Solvable potentials from below for a quartic single well

(a) A particle on the line has H = −d²/dx² + V with V = 2x⁴ + x²/2 − 9x (ħ²/2m = 1). E₀ < E₁ < … are its levels. Bound the first levels from below, each by its own solvable potential, and enclose the spacing E₁ − E₀.
(b) As in (a), with V = 4x⁴ + x²/2 − 9x.
(c) As in (a), with V = 9x⁴ + x²/2 − 9x.

Bounds are rounded outwards (lower ones down, upper ones up). Percentages and bounds on E₁ − E₀ come from the rounded numbers as printed.

(a) By the min–max principle, V ≥ V₀ + C everywhere puts each level at least C above the matching level of V₀. The best V₀ can differ for each n.

Level n = 0. The harmonic potential V₀ = 4x² − 8x has levels eₙ = 2(2n + 1) − 4. Since
  V − V₀ + 5/2 = 2x⁴ − 7x²/2 − x + 5/2 = (x − 1)²[2(x + 1)² + 1/2] ≥ 0
min–max gives E₀ ≥ −2 − 5/2 = −9/2.

Level n = 1. The harmonic potential V₀ = 49x²/9 − 245x/27 has levels eₙ = (7/3)(2n + 1) − 1225/324. Since
  V − V₀ + 19/6 = 2x⁴ − 89x²/18 + 2x/27 + 19/6 = 2(x² − 5/4)² + (1/18)(x + 2/3)² + 11/648 ≥ 0
min–max gives E₁ ≥ 1043/324 − 19/6 = 17/324.

Level n = 2. The harmonic potential V₀ = 25x²/4 − 25x/3 has levels eₙ = (5/2)(2n + 1) − 25/9. Since
  V − V₀ + 5 = 2x⁴ − 23x²/4 − 2x/3 + 5 = 2(x² − 3/2)² + (1/4)(x − 4/3)² + 1/18 ≥ 0
min–max gives E₂ ≥ 175/18 − 5 = 85/18.

Upper bounds. The eigenvalues of H on any two-dimensional subspace, its Ritz values, lie above E₀ and E₁ in turn. Take φ = e^(−3(x − 2/3)²/2) and the orthogonal χ = (x − 2/3)φ. Matrix elements are taken as (g, Hh) = ∫(g′h′ + Vgh). Averaging over the normalized φ², x is Gaussian with mean 2/3 and variance 1/6, so ⟨x⟩ = 2/3, ⟨x²⟩ = 11/18, ⟨x³⟩ = 17/27, ⟨x⁴⟩ = 235/324, ⟨x⁵⟩ = 439/486 and ⟨x⁶⟩ = 7037/5832. Then
  (φ, Hφ) = ⟨2x⁴ + 19x²/2 − 21x + 4⟩ = 235/162 + 209/36 − 14 + 4 = −889/324
  (φ, Hχ) = ⟨2x⁵ − 4x⁴/3 + 19x³/2 − 82x²/3 + 15x − 2/3⟩ = 439/243 − 235/243 + 323/54 − 451/27 + 10 − 2/3 = −89/162
  (χ, Hχ) = ⟨2x⁶ − 8x⁵/3 + 187x⁴/18 − 101x³/3 + 272x²/9 − 20x/3 + 1/9⟩ = 7037/2916 − 1756/729 + 43945/5832 − 1717/81 + 1496/81 − 40/9 + 1/9 = 929/1944
  ‖χ‖² = ⟨x² − 4x/3 + 4/9⟩ = 11/18 − 8/9 + 4/9 = 1/6
The Ritz values solve (E + 889/324)(E − 929/324) = 7921/4374, so E₀ ≤ 5/81 − √((101/36)² + 7921/4374) < −3.04 and E₁ ≤ 5/81 + √((101/36)² + 7921/4374) < 3.18.

So −4.50 ≤ E₀ ≤ −3.04 and 0.05 ≤ E₁ ≤ 3.18, which gives 3.09 ≤ E₁ − E₀ ≤ 7.68. Numerically (not certified) the levels are −3.116, 2.999 and 8.603, so the lower bounds −4.50, 0.05 and 4.72 miss by 23%, 48% and 63% of the first spacing.

(b) Level n = 0. The harmonic potential V₀ = 25x²/4 − 25x/3 has levels eₙ = (5/2)(2n + 1) − 25/9. Since
  V − V₀ + 11/4 = 4x⁴ − 23x²/4 − 2x/3 + 11/4 = 4(x² − 3/4)² + (1/4)(x − 4/3)² + 1/18 ≥ 0
min–max gives E₀ ≥ −5/18 − 11/4 = −109/36.

Level n = 1. The harmonic potential V₀ = 9x² − 9x has levels eₙ = 3(2n + 1) − 9/4. Since
  V − V₀ + 289/64 = 4x⁴ − 17x²/2 + 289/64 = 4(x² − 17/16)² ≥ 0
min–max gives E₁ ≥ 27/4 − 289/64 = 143/64.

Level n = 2. With the same comparison to V₀ = 9x² − 9x, min–max gives E₂ ≥ 51/4 − 289/64 = 527/64.

Upper bounds. Take φ = e^(−7(x − 1/2)²/4) and the orthogonal χ = (x − 1/2)φ. Averaging over the normalized φ², x is Gaussian with mean 1/2 and variance 1/7, so ⟨x⟩ = 1/2, ⟨x²⟩ = 11/28, ⟨x³⟩ = 19/56, ⟨x⁴⟩ = 265/784, ⟨x⁵⟩ = 569/1568 and ⟨x⁶⟩ = 9283/21952. Then
  (φ, Hφ) = ⟨4x⁴ + 51x²/4 − 85x/4 + 49/16⟩ = 265/196 + 561/112 − 85/8 + 49/16 = −471/392
  (φ, Hχ) = ⟨4x⁵ − 2x⁴ + 51x³/4 − 221x²/8 + 163x/16 + 7/32⟩ = 569/392 − 265/392 + 969/224 − 2431/224 + 163/32 + 7/32 = −43/98
  (χ, Hχ) = ⟨4x⁶ − 4x⁵ + 55x⁴/4 − 34x³ + 41x²/2 − 11x/8 + 1/64⟩ = 9283/5488 − 569/392 + 14575/3136 − 323/28 + 451/56 − 11/16 + 1/64 = 2013/2744
  ‖χ‖² = ⟨x² − x + 1/4⟩ = 11/28 − 1/2 + 1/4 = 1/7
The Ritz values solve (E + 471/392)(E − 2013/392) = 1849/1372, so E₀ ≤ 771/392 − √((621/196)² + 1849/1372) < −1.4 and E₁ ≤ 771/392 + √((621/196)² + 1849/1372) < 5.4.

So −3.1 ≤ E₀ ≤ −1.4 and 2.2 ≤ E₁ ≤ 5.4, which gives 3.6 ≤ E₁ − E₀ ≤ 8.5. Numerically (not certified) the levels are −1.49, 5.13 and 11.49, so the lower bounds −3.1, 2.2 and 8.2 miss by 24%, 44% and 50% of the first spacing.

(c) Level n = 0. The harmonic potential V₀ = 9x² − 9x has levels eₙ = 3(2n + 1) − 9/4. Since
  V − V₀ + 81/40 = 9x⁴ − 17x²/2 + 81/40 = 9(x² − 17/36)² + 13/720 ≥ 0
min–max gives E₀ ≥ 3/4 − 81/40 = −51/40.

Level n = 1. The harmonic potential V₀ = 9x² − 9x has levels eₙ = 3(2n + 1) − 9/4. Since
  V − V₀ + 17/8 = 9x⁴ − 17x²/2 + 17/8 = 9(x² − 17/36)² + 17/144 ≥ 0
min–max gives E₁ ≥ 27/4 − 17/8 = 37/8.

Level n = 2. The harmonic potential V₀ = 225x²/16 − 75x/8 has levels eₙ = (15/4)(2n + 1) − 25/16. Since
  V − V₀ + 87/16 = 9x⁴ − 217x²/16 + 3x/8 + 87/16 = (x + 7/8)²[9(x − 7/8)² + 33/160] + (1/80)(x + 9/16)² ≥ 0
min–max gives E₂ ≥ 275/16 − 87/16 = 47/4.

Upper bounds. Take φ = e^(−2(x − 1/4)²) and the orthogonal χ = (x − 1/4)φ. Averaging over the normalized φ², x is Gaussian with mean 1/4 and variance 1/8, so ⟨x⟩ = 1/4, ⟨x²⟩ = 3/16, ⟨x³⟩ = 7/64, ⟨x⁴⟩ = 25/256, ⟨x⁵⟩ = 81/1024 and ⟨x⁶⟩ = 331/4096. Then
  (φ, Hφ) = ⟨9x⁴ + 33x²/2 − 17x + 1⟩ = 225/256 + 99/32 − 17/4 + 1 = 185/256
  (φ, Hχ) = ⟨9x⁵ − 9x⁴/4 + 33x³/2 − 169x²/8 + 5x/4 + 3/4⟩ = 729/1024 − 225/1024 + 231/128 − 507/128 + 5/16 + 3/4 = −77/128
  (χ, Hχ) = ⟨9x⁶ − 9x⁵/2 + 273x⁴/16 − 101x³/4 + 81x²/32 + 39x/16 + 9/16⟩ = 2979/4096 − 729/2048 + 6825/4096 − 707/256 + 243/512 + 39/64 + 9/16 = 1889/2048
  ‖χ‖² = ⟨x² − x/2 + 1/16⟩ = 3/16 − 1/8 + 1/16 = 1/8
The Ritz values solve (E − 185/256)(E − 1889/256) = 5929/2048, so E₀ ≤ 1037/256 − √((213/64)² + 5929/2048) < 0.4 and E₁ ≤ 1037/256 + √((213/64)² + 5929/2048) < 7.8.

So −1.3 ≤ E₀ ≤ 0.4 and 4.6 ≤ E₁ ≤ 7.8, which gives 4.2 ≤ E₁ − E₀ ≤ 9.1. Numerically (not certified) the levels are 0.16, 7.57 and 15.41, so the lower bounds −1.3, 4.6 and 11.7 miss by 20%, 40% and 50% of the first spacing.